Sharing the kinetic energy among the terms of the potential 0.5 ln r + r²

In the continuum in three dimensions, H = −∇² + V(r) (ħ = 1, mass ½), with V(r) = 0.5 ln r + r². Bound the lowest level E for ℓ = 1, ℓ = 3 and ℓ = 5 by splitting H into two one-term problems. Errors, in brackets, are relative to the kinetic energy.

Bounds are rounded outwards (lower ones down, upper ones up), and the scaled levels ε are rounded down. Errors come from the printed numbers.

Give each term a share x of T = −∇². The lowest level of a sum is at least the sum of the lowest levels, which by scaling are 0.5[ε − ½ ln(0.5/x)] for 0.5 ln r and √x ε for r². Each ε is the level for coefficients of unit size. It depends on λ, where the centrifugal term is (λ² − ¼)/r². For r², ε = 2 + 2λ. Validated node counts bound ε from below in the other cases. The best shares make ⟨T⟩ equal in the pieces' own ground states. Next, λ²/r² can have its own shares y, so that a piece's kinetic part is proportional to x(−d²/dr² − 1/(4r²)) + yλ²/r², and its own λ is λ√(y/x). The best y make the pieces agree on ⟨1/r²⟩ too. Moments are uncertified, as is a piece's slack, which is its energy in the true state minus its lowest level. Errors are measured from the middle of the true level's interval.

For ℓ = 1, λ = 1.5, and the true level has 5.168974 < E < 5.168975, ⟨T⟩ ≈ 2.63 and ⟨1/r²⟩ ≈ 0.709. With ε = 1.64114 and 5, equal shares give 0.821 + 3.536, or E ≥ 4.35 (31%), and ⟨T⟩ ≈ 0.500 and 3.54. Shares 0.0951 and 0.9049 give 0.40565 + 4.75631, or E ≥ 5.1619 (0.27%), with ⟨T⟩ ≈ 2.63 and 2.63, and ⟨1/r²⟩ ≈ 0.789 and 0.701. With both kinds of share:
term | x | y | own λ | ε | level | ⟨1/r²⟩ | share of slack
0.5 ln r | 0.063 | 0.116 | 2.0354 | 1.85731 | 0.41079 | 0.708 | 93%
r² | 0.937 | 0.884 | 1.4570 | 4.91391 | 4.75660 | 0.709 | 7%
This sums to E ≥ 5.1673 (0.064%), so y removes 76% of the error. The radial function r exp(−½(r/b)²) has ⟨H⟩ ≈ 2.5/b² + 0.175789 + 0.5 ln b + 2.5b². At b = 0.975 that is 2.629849 + 0.163130 + 2.376563, so E ≤ 5.16955 (0.022%). The radial function r exp(−½(r/b)^1.9) has ⟨H⟩ ≈ 2.2370047/b² + 0.201504 + 0.5 ln b + 2.796367b². At b = 0.922 that is 2.631510 + 0.160899 + 2.377147, so E ≤ 5.16956 (0.022%).

For ℓ = 3, λ = 3.5, and the true level has 9.343561 < E < 9.343562, ⟨T⟩ ≈ 4.63 and ⟨1/r²⟩ ≈ 0.295. With ε = 2.28414 and 9, equal shares give 1.142 + 6.364, or E ≥ 7.50 (40%), and ⟨T⟩ ≈ 0.500 and 6.36. Shares 0.054 and 0.946 give 0.58566 + 8.75363, or E ≥ 9.3392 (0.094%), with ⟨T⟩ ≈ 4.63 and 4.63, and ⟨1/r²⟩ ≈ 0.314 and 0.294. With both kinds of share:
term | x | y | own λ | ε | level | ⟨1/r²⟩
0.5 ln r | 0.032 | 0.0603 | 4.8045 | 2.55389 | 0.589727 | 0.295
r² | 0.968 | 0.9397 | 3.4485 | 8.89691 | 8.753402 | 0.295
This sums to E ≥ 9.34312 (0.0095%), so y removes 90% of the error. The radial function r³ exp(−½(r/b)²) has ⟨H⟩ ≈ 4.5/b² + 0.3472177 + 0.5 ln b + 4.5b². At b = 0.986 that is 4.628696 + 0.340168 + 4.374882, so E ≤ 9.34375 (0.0041%).

For ℓ = 5, λ = 5.5, and the true level has 13.4457344 < E < 13.4457345, ⟨T⟩ ≈ 6.63 and ⟨1/r²⟩ ≈ 0.186. With ε = 2.67263 and 13, equal shares give 1.336 + 9.192, or E ≥ 10.52 (44%), and ⟨T⟩ ≈ 0.500 and 9.19. Shares 0.0377 and 0.9623 give 0.69008 + 12.75260, or E ≥ 13.4426 (0.047%), with ⟨T⟩ ≈ 6.63 and 6.63, and ⟨1/r²⟩ ≈ 0.194 and 0.185. With both kinds of share:
term | x | y | own λ | ε | level | ⟨1/r²⟩
0.5 ln r | 0.021 | 0.0407 | 7.6569 | 2.9707 | 0.6928286 | 0.186
r² | 0.979 | 0.9593 | 5.4444 | 12.8887 | 12.7526506 | 0.186
This sums to E ≥ 13.44547 (0.0040%), so y removes 92% of the error. The radial function r⁵ exp(−½(r/b)²) has ⟨H⟩ ≈ 6.5/b² + 0.44822783 + 0.5 ln b + 6.5b². At b = 0.99 that is 6.6319763 + 0.4432027 + 6.3706500, so E ≤ 13.445829 (0.0014%).